14 s and d bosons between the U(5), O(6) and SU(3) limits: the lowest L = 2 level

In the interacting boson model of a nucleus, 14 bosons occupy one s and five d states. With n_d the number of d bosons, d̃_m = (−1)^m d_(−m) and T_k = [d† × d̃] coupled to rank k,
H = 11 n_d − Q·Q, Q = d†s + s†d̃ − 0.6 (√7/2) T₂,
in units of the quadrupole strength. Bound E, the lowest energy with angular momentum L = 2.

After allowing for any numerical error, bounds are rounded outwards (lower ones down, upper ones up), and gaps come from the printed numbers. In the pair matrices, diagonal elements are rounded down, and the others away from zero.

Q = 0.4 Q′ + 0.6 Q″ mixes generators of O(6) and SU(3), so Q·Q = 0.4 Q′·Q′ + 0.6 Q″·Q″ − 0.42 T₂·T₂. In the labels σ of O(6) and τ of O(5), Q′·Q′ = σ(σ + 4) − τ(τ + 3), while Q″·Q″ = C/2 − 3L(L + 1)/8 with the SU(3) Casimir C = λ² + μ² + λμ + 3λ + 3μ, and T₂·T₂ = [4n_d(n_d + 5) − 4τ(τ + 3) + L(L + 1)]/14. So at L = 2, H = f − 0.4 σ(σ + 4) − 0.3 C, with f = 11.6 n_d + 0.12 n_d² + 0.28 τ(τ + 3) + 1.53, and E is at least the sum of the parts' minima. This L allows τ = 1, 2, 4, 5, 7, … with n_d = τ, τ + 2, …, and f is least at n_d = 1, τ = 1. With σ ≤ 14 and C ≤ 28·31 (at λ = 28, μ = 0), E ≥ 14.37 − 100.8 − 260.4 ≥ −346.83. The first two parts both conserve τ, and together are tridiagonal in n_d, since σ(σ + 4) = 14·18 − P†P with P = d̃·d̃ − s². At τ = 1 the diagonal is (−24.03, −12.67, 6.05, 32.13, 65.57, 106.37, 154.53) and the off-diagonal −0.4·(√2184, √3960, √4752, √4368, √3000, √1224), with no eigenvalue below −45.03. Next, τ = 2 has none below −38.66, τ = 4 none below −20.83 and τ = 5 none below −9.57, nor do the remaining τ. So E ≥ −45.03 − 260.4 ≥ −305.43.

H is also a sum over 91 pairs, once one-body terms are shared among 13 partners. On the pair states (s², d²) of spin 0, (sd, d²) of spin 2 and d² of spin 4, the pair Hamiltonian, rounded so that its lowest eigenvalues can only fall, is [−0.7693, −4.4722; −4.4722, 0.1815], [−1.6639, 2.245; 2.245, 1.7115] and 1.0815, with lowest eigenvalues ≥ −4.7913, −2.7849 and 1.0815. So E ≥ 91·(−4.7913) ≥ −436.01. Fixing ⟨L·L⟩ = 6 gives −280.96. That optimum is no state, since its unrounded moments give ⟨|d†s − s†d̃|²⟩ ≈ −214 and ⟨T₃·T₃⟩ ≈ −32.

Squares of one-body operators can't be negative, so they can be subtracted from H first, as can any multiple of L·L − 6, which vanishes in this sector. The best choice, rounded, is O₁†·O₁ + 0.156 T₃·T₃ + 0.432 (L·L − 6), with O₁ = −0.244 d†s + 0.345 s†d̃ + 0.066 (√7/2) T₂. The pair matrices become [−0.7866, −4.0957; −4.0957, 5.3637], [−2.0628, 2.2326; 2.2326, 3.6338] and −2.8334, with lowest eigenvalues ≥ −2.8332, −2.8336 and −2.8334. So E ≥ 91·(−2.8336) ≥ −257.86. Unrounded, the bound is −257.83. Reoptimized, it falls to −259.32 without the squares of rank 2 and −257.93 without T₃·T₃, while any other one kind can be left out to these digits.

The lowest L = 2 states of the three symmetry limits, and diagonalization (564 states), give upper bounds. The relaxations' moments are uncertified.
source | bound on E | ⟨n_d⟩ | ⟨n_d²⟩ | ⟨Q·Q⟩
U(5) vibrator | ≤ −81.62 | 1.00 | 1.00 | 92.63
O(6) γ-soft rotor | ≤ −192.53 | 6.20 | 42.23 | 260.73
SU(3) rotor | ≤ −230.12 | 9.02 | 84.75 | 329.40
diagonalization | ≤ −254.19 | 6.74 | 49.22 | 328.36
with squares (40 ms) | ≥ −257.83 | 6.56 | 49.90 | 329.99
pairs and L·L (20 ms) | ≥ −280.96 | 5.41 | 75.79 | 340.50
So −257.83 ≤ E ≤ −254.19, with the lower bound from the unrounded squares, which aren't printed. Relative to the quadrupole energy 328.36, the gaps are 28% for the separate Casimirs, 16% for the tridiagonal bound, 8.2% for pairs with ⟨L·L⟩ fixed and 1.1% with squares.

Two lower bounds and the upper bound, for even L up to 8:
L | tridiagonal | with squares | E ≤
0 | −311.44 | −260.42 | −257.08
2 | −305.43 | −257.83 | −254.19
4 | −295.49 | −251.76 | −247.47
6 | −281.77 | −242.12 | −237.01
8 | −264.40 | −228.94 | −222.90
E(2) − E(0) lies between −0.75 and 6.23, so these bounds don't order the two.